Which solvable potential comes closest to a rounded cone?

In the continuum in three dimensions, H = −∇² + V(r) (ħ = 1, mass ½), with V(r) = 5√(1 + r²). With n radial nodes, bound the levels (n = 0, ℓ = 0), (n = 0, ℓ = 1), (n = 1, ℓ = 0) and (n = 2, ℓ = 0) by pointwise comparison with solvable potentials. Errors, in brackets, are relative to the kinetic energy.

Bounds are rounded outwards (lower ones down, upper ones up). Errors and the gap come from the printed numbers.

Let U be V plus the centrifugal term. If U − W ≥ c everywhere, min–max puts each level above c plus W's level, and U − W ≤ c puts it below. Each c is proved in interval arithmetic, for rounded parameters. Only some of the forms tried are listed. On each side the last is the best, leaving aside any that barely improves on a simpler one. Errors are measured from the middle of the node count's interval.

For n = 0, ℓ = 0, U = 5√(1 + r²), and a validated node count gives 9.1299 < E < 9.1300, with a kinetic energy near 1.85.
- The Coulomb form, W = s(s − 1)/r² − b/r, has the level −b²/(2n + 2s)². With s = 1 and b = 2.36: W = −2.36/r and U − W ≥ 9.338, tightest at r ≈ 0.85. Adding −(2.36/2)² ≈ −1.392 gives E ≥ 7.94 (64%).
- The Pöschl–Teller form, W = α²s(s − 1)/sinh²(αr) − α²b(b + 1) sech²(αr), has the level −α²(b − s − 2n)² if b > s + 2n. With α = 0.41, s = 0.99 and b = 8.33: W = −0.00166419/sinh²(0.41r) − 13.06454709 sech²(0.41r) and U − W ≥ 18.1597, tightest at r ≈ 0.50 and 1.4. Adding −(0.41·7.34)² ≈ −9.0565 gives E ≥ 9.103 (1.5%).
- From below, the search found no gain from moving s away from 1 in the Coulomb form.
- The oscillator form, W = s(s − 1)/r² + b²r², has the level b(4n + 2s + 1). With s = 1 and b = 1.31: W = 1.7161r² and U − W ≤ 5.359, tightest at r ≈ 1.1. Adding 1.31·3 ≈ 3.930 gives E ≤ 9.29 (8.7%).
- From above, the search found no gain from moving s away from 1 in the oscillator form.
The gap is 10%. This is how far the two best curves lie from U:
r | 0.27 | 0.56 | 0.97 | 1.5 | 2
probability inside r | 2% | 15% | 50% | 86% | 98%
Pöschl–Teller, below | 0.060 | 0.001 | 0.014 | 0.004 | 0.133
oscillator, above | 0.305 | 0.167 | 0.008 | 0.206 | 1.043

For n = 0, ℓ = 1, U = 5√(1 + r²) + 2/r², and a validated node count gives 11.5860 < E < 11.5861, with a kinetic energy near 2.86.
- Coulomb, with s = 2 and b = 6.3: W = 2/r² − 6.3/r and U − W ≥ 13.042, tightest at r ≈ 1.3. Adding −(6.3/4)² ≈ −2.481 gives E ≥ 10.56 (36%).
- Pöschl–Teller, with α = 0.34, s = 1.97 and b = 11.5: W = 0.22090004/sinh²(0.34r) − 16.6175 sech²(0.34r) and U − W ≥ 22.061, tightest at r ≈ 0.82 and 1.8. Adding −(0.34·9.53)² ≈ −10.4989 gives E ≥ 11.562 (0.84%).
- Oscillator, with s = 2 and b = 1.19: W = 2/r² + 1.4161r² and U − W ≤ 5.83, tightest at r ≈ 1.5. Adding 1.19·5 ≈ 5.950 gives E ≤ 11.78 (6.8%).
- The trigonometric Rosen–Morse form, W = s(s − 1)α²/sin²(αr) − bα cot(αr), has the level −b²/(2n + 2s)² + α²(n + s)² inside a wall at π/α. With α = 0.79, s = 2.66 and b = 6.72: W = 2.75577596/sin²(0.79r) − 5.3088 cot(0.79r) and U − W ≤ 8.893, tightest at r ≈ 0.86 and 1.9. Adding 2.1014² − (6.72/5.32)² ≈ 2.820 gives E ≤ 11.72 (4.7%).

For n = 1, ℓ = 0, U = 5√(1 + r²), and a validated node count gives 13.6354 < E < 13.6355, with a kinetic energy near 3.62.
- Pöschl–Teller, with α = 0.33, s = 0.99 and b = 12.4: W = −0.00107811/sinh²(0.33r) − 18.094824 sech²(0.33r) and U − W ≥ 23.2101, tightest at r ≈ 2.2. Adding −(0.33·9.41)² ≈ −9.6429 gives E ≥ 13.567 (1.9%).
- Trigonometric Rosen–Morse, with α = 0.86, s = 1.63 and b = 4.63: W = 0.75949524/sin²(0.86r) − 3.9818 cot(0.86r) and U − W ≤ 9.925, tightest at r ≈ 0.46 and 2.3. Adding 2.2618² − (4.63/5.26)² ≈ 4.341 gives E ≤ 14.27 (18%).
- Oscillator, with s = 1 and b = 1.11: W = 1.2321r² and U − W ≤ 6.305, tightest at r ≈ 1.8. Adding 1.11·7 ≈ 7.770 gives E ≤ 14.08 (12%).

For n = 2, ℓ = 0, U = 5√(1 + r²), and a validated node count gives 17.529 < E < 17.530, with a kinetic energy near 5.06.
- Pöschl–Teller, with α = 0.28, s = 0.99 and b = 16.5: W = −0.00077616/sinh²(0.28r) − 22.638 sech²(0.28r) and U − W ≥ 27.792, tightest at r ≈ 0.36 and 2.8. Adding −(0.28·11.51)² ≈ −10.386 gives E ≥ 17.40 (2.6%).
- Trigonometric Rosen–Morse, with α = 0.68, s = 1.93 and b = 7.34: W = 0.82996176/sin²(0.68r) − 4.9912 cot(0.68r) and U − W ≤ 12.245, tightest at r ≈ 0.51 and 2.9. Adding 2.6724² − (7.34/7.86)² ≈ 6.270 gives E ≤ 18.52 (20%).
- Oscillator, with s = 1 and b = 0.99: W = 0.9801r² and U − W ≤ 7.358, tightest at r ≈ 2.3. Adding 0.99·11 ≈ 10.890 gives E ≤ 18.25 (14%).

By these comparisons, the step from (n = 0, ℓ = 1) up to (n = 1, ℓ = 0) is between 1.84 and 2.52, which proves their order.